Handy–Bessis bounds for a symmetric top in the potential 50 cos θ, with M = 1 and K = 2

A symmetric top, whose axis is at an angle θ to a field, has H = J² + V with V = 50 cos θ. Energies are in units of the rotational constant B, and leave out the constant (A − B)K². The angular momentum is M = 1 about the field and K = 2 about the axis, and J is not truncated. Bound the lowest level of this sector, E₀.

Bounds, including derived ones, are rounded outwards (lower ones down, upper ones up). Widths and widening factors come from the printed numbers, and keep two significant digits.

Let z = cos θ, with a prime for d/dz. The lowest state has no node, so μₜ = ∫zᵗ Gψ dz, with G = (1 − z)^(1/2) (1 + z)^(3/2), are the moments of a positive measure. For a test function Gh, (H − E)Gh = GR with
  R = (z² − 1)h″ + (6z − 2)h′ + (50z + 6 − E)h.
At E = E₀, ∫GRψ dz = 0. Taking h = zᵗ gives
  50μₜ₊₁ + [(t + 2)(t + 3) − E]μₜ − 2tμₜ₋₁ − t(t − 1)μₜ₋₂ = 0
With μ₀ = 1, in terms of E alone,
  μ₁ = −0.12 + 0.02E
  μ₂ = (172 − 18E + E²)/2500
  μ₃ = (360 + 732E − 38E² + E³)/125000
  μ₄ = (−49200 − 12000E + 2172E² − 68E³ + E⁴)/6250000
  μ₅ = (7370400 + 207600E − 88424E² + 5428E³ − 110E⁴ + E⁵)/312500000

Their Hankel matrix must be positive, also when weighted by 1 − z². For instance,
  μ₂ − μ₁² = (68 − 3E)/1250 ≥ 0
  μ₂μ₄ − μ₃² = (−859200 − 170544E + 3192E² − 788E³ + 66E⁴ − E⁵)/1562500000 ≥ 0
Where that fails, some h has R > 0, which the integral above forbids at E₀. At E = −13,
  h = −z⁵ + z⁴ + 0.4z² − 0.11z + 0.046
  h′ = −5z⁴ + 4z³ + 0.8z − 0.11
  h″ = −20z³ + 12z² + 0.8
  R = −50z⁶ − 19z⁵ + 65z⁴ + 32z³ − 4.3z² − 2.05z + 0.294
R is positive for −1 < z < 1, with minimum 0.021 at z ≈ −0.426. As h > 0 too, the local energy E + R/h exceeds E, and E₀ > −13 (Barta).
At E = −11.1,
  h = −z⁷ + z⁶ − z⁵ + 1.95z⁴ − 1.55z³ + 1.03z² − 0.383z + 0.079
  h′ = −7z⁶ + 6z⁵ − 5z⁴ + 7.8z³ − 4.65z² + 2.06z − 0.383
  h″ = −42z⁵ + 30z⁴ − 20z³ + 23.4z² − 9.3z + 2.06
  R = −50z⁸ − 51.1z⁷ + 47.1z⁶ + 60.4z⁵ + 6.045z⁴ − 7.805z³ − 1.217z² + 0.2827z + 0.0569
R is positive for −1 < z < 1, with minimum 0.0068 at z ≈ −0.572. Also h > 0, so E₀ > −11.1.
At E = −4,
  h = z³ − 0.5z² + 0.2z
  h′ = 3z² − z + 0.2
  h″ = 6z − 1
  R = 50z⁴ + 9z³ − 8z² − 0.8z + 0.6
R is positive for −1 < z < 1, with minimum 0.24 at z ≈ 0.250. Here h changes sign at z = 0. Kept only where h < 0, so that hR < 0, the test function is a trial state of energy below E, so E₀ < −4.
At E = −10.97,
  h = z⁷ − z⁶ + 1.5z⁵ − 2z⁴ + 1.85z³ − 1.13z² + 0.455z − 0.0792
  h′ = 7z⁶ − 6z⁵ + 7.5z⁴ − 8z³ + 5.55z² − 2.26z + 0.455
  h″ = 42z⁵ − 30z⁴ + 30z³ − 24z² + 11.1z − 2.26
  R = 50z⁸ + 50.97z⁷ − 21.97z⁶ − 29.545z⁵ + 1.56z⁴ + 5.2945z³ + 0.6539z² − 0.08865z + 0.005976
R is positive for −1 < z < 1, with minimum 0.0028 at z ≈ −0.743. Here h changes sign at z ≈ 0.376, so E₀ < −10.97.
The table has the best bounds found as more moments are used, each with an exactly checked h. Diagonalization guides the search for E. The interval's width is relative to the first excitation energy in this sector, E₁ − E₀ ≈ 17.3.

moments up to | matrix size | E₀ | width | seconds
z² | 2 | [−40.1, 22.7] | 3.6 | 0.03
z⁴ | 3 | [−21.6, −6.1] | 0.90 | 0.03
z⁶ | 4 | [−12.7, −10.53] | 0.13 | 0.03
z⁸ | 5 | [−11.09, −10.981] | 0.0063 | 0.03
z¹⁰ | 6 | [−11.0087, −11.0061] | 1.5×10⁻⁴ | 0.03
z¹² | 7 | [−11.006955, −11.006918] | 2.1×10⁻⁶ | 0.03
z¹⁴ | 8 | [−11.0069308, −11.0069304] | 2.3×10⁻⁸ | 0.04

With moments up to z⁸: leaving out the matrix weighted by 1 − z² widens the interval to [−106.0, −10.981], by a factor of 870.

Let E* be the lowest level for M = 2. With test functions (1 + z)² h,
  R = (z² − 1)h″ + (6z − 4)h′ + (50z + 6 − E)h
  50μₜ₊₁ + [(t + 2)(t + 3) − E]μₜ − 4tμₜ₋₁ − t(t − 1)μₜ₋₂ = 0
  μ₁ = −0.12 + 0.02E
  μ₂ = (272 − 18E + E²)/2500
  μ₃ = (−2840 + 1032E − 38E² + E³)/125000
At E = −1.9,
  h = −z⁷ + 2z⁶ − 2z⁵ + 2.3z⁴ − 2.1z³ + 1.3z² − 0.477z + 0.088
  h′ = −7z⁶ + 12z⁵ − 10z⁴ + 9.2z³ − 6.3z² + 2.6z − 0.477
  h″ = −42z⁵ + 60z⁴ − 40z³ + 27.6z² − 12.6z + 2.6
  R = −50z⁸ + 8.1z⁷ + 75.8z⁶ − 6.8z⁵ − 24.03z⁴ + 1.21z³ + 2.22z² − 0.0303z + 0.0032
R is positive for −1 < z < 1, with minimum 0.0031 at z ≈ 0.00679. Also h > 0, so E* > −1.9.
At E = −1.53,
  h = z⁷ − 2z⁶ + 2.5z⁵ − 2.9z⁴ + 2.63z³ − 1.59z² + 0.598z − 0.1006
  h′ = 7z⁶ − 12z⁵ + 12.5z⁴ − 11.6z³ + 7.89z² − 3.18z + 0.598
  h″ = 42z⁵ − 60z⁴ + 50z³ − 34.8z² + 15.78z − 3.18
  R = 50z⁸ − 8.47z⁷ − 50.06z⁶ + 4.825z⁵ + 15.263z⁴ − 0.1761z³ − 1.0927z² + 0.00094z + 0.030482
R is positive for −1 < z < 1, with minimum 0.0073 at z ≈ −0.220. Here h changes sign at z ≈ 0.441, so E* < −1.53.
Moments up to z¹⁴ put E* in [−1.6156827, −1.6156814], and E* − E₀ in [9.3912477, 9.3912494].